Rydberg blockade on a king's graph with vacancies (20 atoms), at detuning Δ = 3

20 atoms sit on a square grid of spacing 1 (dots are empty):
  1  2  3  4  .
  5  6  7  .  8
  9 10 11 12 13
 14 15 16  . 17
 18  . 19 20  .
A radius of 1.6 blockades 47 pairs. No such pair may be doubly excited. In units of half the Rabi frequency, H = −Σ σˣᵢ − Δk on the allowed configurations, where k counts excited atoms and Δ = 3. Bound the lowest energy E₀.

Bounds, including those on Hψ/ψ, ⟨k⟩ and the cliques' levels, are rounded outwards (lower ones down, upper ones up). Widths come from the printed bounds.

Keeping the blockade only inside the cliques {1,2,5,6}, {3,4,7}, {8}, {9,10,14,15}, {11}, {12,13,17}, {16,19,20}, {18} enlarges the space, which can only lower the energy. Each clique is then a superatom whose drive grows as √size, with lowest level −(3 + √(9 + 4×4))/2 = −4, −(3 + √(9 + 4×3))/2 > −3.792 and −(3 + √(9 + 4×1))/2 > −3.303, so E₀ ≥ −2×4 − 3×3.792 − 3×3.303 = −29.285.

Off-diagonal elements are ≤ 0, so E₀ ≥ min Hψ/ψ for any ψ > 0 (Barta). The N(k) configurations with k excitations leave at most F(k) atoms free to be excited. Take ψ = 1.47ᵏ. Then Hψ/ψ (last column) is lowest for an excited set that leaves the most free:
k | N | such a set | its free atoms | F | −k/1.47 − 3k − 1.47F ≥
0 | 1 | {} | {1…20} | 20 | −29.4
1 | 20 | {18} | {1…13,16,17,19,20} | 17 | −28.68
2 | 143 | {8,17} | {1,2,3,5,6,7,9,10,11,14,15,16,18,19} | 14 | −27.95
3 | 469 | {1,9,18} | {3,4,7,8,11,12,13,16,17,19,20} | 11 | −27.22
4 | 746 | {8,17,18,19} | {1,2,3,5,6,7,9,10,11} | 9 | −27.96
5 | 563 | {1,3,8,9,18} | {11,16,17,19,20} | 5 | −25.76
6 | 186 | {1,3,8,9,11,18} | {17,19,20} | 3 | −26.5
7 | 25 | {1,3,8,9,11,17,18} | {19} | 1 | −27.24
8 | 1 | {1,3,8,9,11,17,18,19} | {} | 0 | −29.45
So this ψ gives E₀ ≥ −29.45. From above, ψ = 8.1ᵏ weights the rows by N×65.61ᵏ, mostly k = 6 (3.0%), k = 7 (26.7%) and k = 8 (70.1%). The unrounded weights give ⟨k⟩ ≥ 7.667, so E₀ ≤ −(3 + 2/8.1)⟨k⟩ ≤ −24.89.

Now let ψ be any function of k. Barta gives E₀ ≥ −27.2 if every ratio r(k) = ψ(k+1)/ψ(k) has F(k)r(k) ≤ 27.2 − 3k − k/r(k−1). Rounding each down:
  r(0) = 27.2/20 → 1.36
  r(1) = (27.2 − 3 − 1/1.36)/17 → 1.38
  r(2) = (27.2 − 6 − 2/1.38)/14 → 1.41
  r(3) = (27.2 − 9 − 3/1.41)/11 → 1.461
  r(4) = (27.2 − 12 − 4/1.461)/9 → 1.384
  r(5) = (27.2 − 15 − 5/1.384)/5 → 1.717
  r(6) = (27.2 − 18 − 6/1.717)/3 → 1.901
  r(7) = (27.2 − 21 − 7/1.901)/1 → 2.517
and finally 27.2 − 24 − 8/2.517 ≈ 0.022 ≥ 0. This is a tridiagonal eigenproblem with squared off-diagonals (k+1)F(k) = 20, 34, 42, 44, 45, 30, 21, 8. Rayleigh's upper bound replaces F(k) by its mean (k+1)N(k+1)/N(k), giving 20, 2²×143/20 ≈ 28.6, 3²×469/143 ≈ 29.5, 4²×746/469 ≈ 25.4, 5²×563/746 ≈ 18.9, 6²×186/563 ≈ 11.9, 7²×25/186 ≈ 6.59, 8²×1/25 ≈ 2.56.

Barta's and Rayleigh's bounds, each optimized separately, with parameters counted after symmetry and widths relative to the 2.4413 that driving provably gains below −24:
  ψ(k), from the two tridiagonal eigenvalues (8 parameters): [−27.1927, −24.9355], 92%
  a factor per excited atom (20 parameters, 0.2 s): [−27.1044, −26.4406], 27%
  × a function of k (27 parameters): [−26.6121, −26.4408], 7.0%
  × a factor per free atom (45 parameters, 1 s): [−26.4486, −26.4413], 0.30%
  × pair factors at distance 2 in the blockade graph (100 parameters, 8 s): [−26.4455, −26.4413], 0.17%
  eigenvector (all 2154 configurations): [−26.4414, −26.4413]

Eigenvectors also give E₀ ≥ −24.6283 at Δ = 2.75 and −28.2783 at 3.25. By concavity in Δ, the ground state's ⟨k⟩ lies between 4(26.4413 − 24.6283) = 7.252 and 4(28.2783 − 26.4413) = 7.348. So a measurement finds the one maximum independent set with probability ≥ ⟨k⟩ − 7 ≥ 0.252 (numerically 0.48).